Handy–Bessis bounds for the potential 1/r inside a hard wall at r = 3 (three dimensions, ℓ = 3)

A particle in three dimensions has H = p² + V(r) inside a hard wall at r = 3, with V = 1/r and ħ = 2m = 1. Its angular momentum is ℓ = 3. Bound the lowest level of this sector, E₀.

Bounds, including derived ones, are rounded outwards (lower ones down, upper ones up). Widths and widening factors come from the printed numbers.

The reduced radial function u obeys −u″ + Uu = Eu, with U = 12r⁻² + r⁻¹, and vanishes at the origin like r⁴. The lowest state has no node, so μₜ = ∫rᵗ Gu dr, with G = r⁴, are the moments of a positive measure. For a test function Gh, (H − E)Gh = GR with
  R = −h″ − 8r⁻¹h′ + (r⁻¹ − E)h.
At E = E₀, ∫GRu dr = −σh(3), where σ = r⁴ |u′| at r = 3. Taking h = rᵗ gives
  −Eμₜ + μₜ₋₁ − t(t + 7)μₜ₋₂ + σ·3ᵗ = 0
With μ₀ = 1, in terms of E and μ₁,
  σ = (−1 + 8E + Eμ₁)/11
  μ₋₁ = (1 + 3E − Eμ₁)/11

Their Hankel matrix must be positive, also when weighted by 3r⁻¹ − 1. Where that fails, some h has R > 0 and is not negative at a wall, which the integral above forbids at E₀. At E = 5.85,
  h = −r⁴ + 9.8r³ − 27r² − 0.04r + 59.524
  h′ = −4r³ + 29.4r² − 54r − 0.04
  h″ = −12r² + 58.8r − 54
  R = 5.85r⁴ − 58.33r³ + 211.75r² − 320.766r + 137.7446 + 59.844r⁻¹
R is positive for 0 < r < 3, with minimum 0.028 at r ≈ 2.10. As h > 0 too, the local energy E + R/h exceeds E, and E₀ > 5.85 (Barta).
At E = 5.96,
  h = r⁴ − 10.1r³ + 32.2r² − 25r − 23.098
  h′ = 4r³ − 30.3r² + 64.4r − 25
  h″ = 12r² − 60.6r + 64.4
  R = −5.96r⁴ + 61.196r³ − 246.012r² + 484.2r − 466.93592 + 176.902r⁻¹
R is positive for 0 < r < 3, with minimum 0.013 at r ≈ 2.23. Here h(3) = 0.002, and h changes sign just inside the wall. Kept only where h < 0, so that hR < 0, the test function is a trial state of energy below E, so E₀ < 5.96.
The table has the best bounds found as more moments are used, each with an exactly checked h. Diagonalization guides the search for E. The interval's width is relative to the first excitation energy in this sector, E₁ − E₀ ≈ 6.75.

moments up to | matrix size | E₀ | width | seconds
r² | 2 | ≥ 5.64 | — | 0.03
r⁴ | 3 | [5.87, 5.951] | 0.012 | 0.04
r⁶ | 4 | [5.9285, 5.9302] | 2.5×10⁻⁴ | 0.05
r⁸ | 5 | [5.929227, 5.929258] | 4.6×10⁻⁶ | 0.05
r¹⁰ | 6 | [5.92924013, 5.92924061] | 7.1×10⁻⁸ | 0.06

With moments up to r⁴: leaving out the matrix weighted by 3r⁻¹ − 1 widens the interval to [5.87, 7.1], by a factor of 15.

Let E* be the lowest level for ℓ = 4. With test functions r⁵ h, and now μₜ = ∫rᵗ r⁵ u dr and σ = r⁵ |u′| at r = 3,
  R = −h″ − 10r⁻¹h′ + (r⁻¹ − E)h
  −Eμₜ + μₜ₋₁ − t(t + 9)μₜ₋₂ + σ·3ᵗ = 0
  σ = (−1 + 10E + Eμ₁)/13
  μ₋₁ = (1 + 3E − Eμ₁)/13
At E = 7.86,
  h = −r⁴ + 9r³ − 22r² − 6.15r + 54.453
  h′ = −4r³ + 27r² − 44r − 6.15
  h″ = −12r² + 54r − 44
  R = 7.86r⁴ − 71.74r³ + 233.92r² − 297.661r + 49.84942 + 115.953r⁻¹
R is positive for 0 < r < 3, with minimum 0.020 at r ≈ 2.03. Also h > 0, so E* > 7.86.
At E = 8.04,
  h = r⁴ − 9.5r³ + 28r² − 17.44r − 24.177
  h′ = 4r³ − 28.5r² + 56r − 17.44
  h″ = 12r² − 57r + 56
  R = −8.04r⁴ + 77.38r³ − 286.62r² + 510.2176r − 439.05692 + 150.223r⁻¹
R is positive for 0 < r < 3, with minimum 0.028 at r ≈ 2.29. Here h(3) = 0.003, and h changes sign just inside the wall, so E* < 8.04.
Moments up to r¹⁰ put E* in [7.9186500, 7.9186530], and E* − E₀ in [1.98940939, 1.98941287].